A spin glass with unequal bonds on the square-octagon lattice, repeating every 36 sites

The infinite square-octagon lattice consists of the integer points (x, y) with exactly one coordinate divisible by 3, with metric R² = x² + y². Spins σ = ±1 have H = −Σ J σσ′, with bonds on the pairs at R² = 1 and those at 2. The couplings have periods (9,0) and (0,9). A cell's sites are a (1,0), b (2,0), c (4,0), d (5,0), e (7,0), f (8,0), g (0,1), h (3,1), i (6,1), j (0,2), k (3,2), l (6,2), m (1,3), n (2,3), o (4,3), p (5,3), q (7,3), r (8,3), s (0,4), t (3,4), u (6,4), v (0,5), w (3,5), x (6,5), y (1,6), z (2,6), A (4,6), B (5,6), C (7,6), D (8,6), F (0,7), G (3,7), K (6,7), L (0,8), M (3,8), N (6,8). Two letters name a bond, which may cross into the next cell. Unless listed, J = 1.

Sample 1: J = −1 on ch, di, ei, hk, nt, wA, xB, DF, FL; J = −2 on ag, ux; J = 2 on cd, ef, jm, lq, sv, vD, yF; J = −3 on ko, op, CD; J = 3 on ab, eN, fg, fL, gj, il, lp, wz, xC, yz, AB, AG, KN.
Sample 2: J = −1 on aL, ch, cM, di, fg, fL, kn, lp, qr, sv, vD, DF, GM; J = −2 on dN, ei, eN, rs, wz, xC; J = 2 on bh, jr, ko, ms, AB, CD; J = −3 on cd, ot, pu; J = 3 on ab, ef, mn, op, tw, yF, FL.
Sample 3: J = −1 on bM, ei, wA, xC, AG; J = −2 on zG; J = 2 on eN, gj, jm, lp, ms, ot, pu, CK; J = −3 on hk, ux; J = 3 on dN, ef, fg, kn, lq, vD, wz, xB.
Sample 4: J = −1 on ei, eN, lp, ms, ot, qr, rs, wA, yF, GM; J = −2 on cM, dN, ef, pu, xC; J = 2 on ag, fL, lq, nt, BK; J = −3 on cd, ko, qu, AG, KN; J = 3 on aL, ch, di, jr, sv, vD, wz, xB, CD, DF, FL.

Bound each sample's ground-state energy per cell, E₀, over all configurations of the infinite lattice.

Per cell, E = −S + 2W, where S is the sum of the strengths |J|, and W is that sum over the broken (positive) terms. A loop with a negative product of J is frustrated: it must break a bond. If such loops are weighted so that those through each term add to at most its strength, their total weight is at most W. Those tried here repeat no letter, and loops must close in the infinite lattice.

Sample 1 has S = 95. Its shortest candidates have 4 terms (agfL, bhcM, vyFD, wzGA, xBKC), and the best weights give W ≥ 5. Breaking aL, bh, vy, wA, xB in every cell would pay for these, but gives cdilpokh no break. Allowing up to 8, 10, 12, 14 terms (10, 28, 60, 114 candidates) gives 6, 6, 13/2, 7.
The certificate puts weight 1 on agfL, bhcM, vyFD, wzGA, xBKC, dilqrjgfeN, efgjmsvDCxupli. So E₀ ≥ −95 + 2·7 = −81.
Setting σ = +1 only on f, g, i, j, k, l, m, n, p, q, r, s, u, v, D, L breaks aL, ch, ef, vy, wA, xB, so W = 7 and E₀ = −81. The shortest loops proved 71% of W.

Sample 2 has S = 86. Its shortest candidates have 4 terms (agfL, jmsr, wzGA, xBKC), and the best weights give W ≥ 4. Breaking ag, jm, wA, xB in every cell would pay for these, but gives efLFDCKN no break. Allowing up to 8 terms (8 candidates) gives 5.
The certificate puts weight 1 on agfL, jmsr, wzGA, xBKC, qrsvDCxu. So E₀ ≥ −86 + 2·5 = −76.
Setting σ = +1 only on c, i, l, m, n, q, s, t, u, w, C, D, M, and reversing all spins with each step of (0,9), breaks fg, jm, ux, wA, CK, so W = 5 and E₀ = −76. The shortest loops proved 80% of W.

Sample 3 has S = 83. Its shortest candidates have 4 terms (bhcM, dieN, wzGA, xBKC), and the best weights give W ≥ 4. Breaking bh, di, wA, xC in every cell would pay for these, but gives cdNKBAGM no break. Allowing up to 8, 10, 12 terms (8, 24, 56 candidates) gives 9/2, 9/2, 5.
The certificate puts weight 1/2 on bhcM, dieN, wzGA, xBKC, abhknmjg, cdilpokh, efgjrqli, opuxBAGzwt, qrsvDCKBxu, cdNKCxBAwzGM. So E₀ ≥ −83 + 2·5 = −73.
Setting σ = +1 only on c, h, x, A, B, G, M breaks bh, cd, ei, AG, BK, so W = 5 and E₀ = −73. The shortest loops proved 80% of W.

Sample 4 has S = 96. Its shortest candidates have 4 terms (bhcM, dieN, lpuq, vyFD, xBKC), and the best weights give W ≥ 5. Breaking bh, ei, lp, vy, CK in every cell would pay for these, but gives opuxBAwt no break. Allowing up to 8 terms (10 candidates) gives 6.
The certificate puts weight 1 on bhcM, dieN, lpuq, vyFD, xBKC, opuxBAwt. So E₀ ≥ −96 + 2·6 = −84.
Setting σ = −1 only on a, b, c, f, g, h, j, k, m, n, r, t, u, x, A, B, K, M, and reversing all spins with each step of (0,9), breaks bM, ei, lp, tw, yF, CK, so W = 6 and E₀ = −84. The shortest loops proved 83% of W.

All this took 3 s.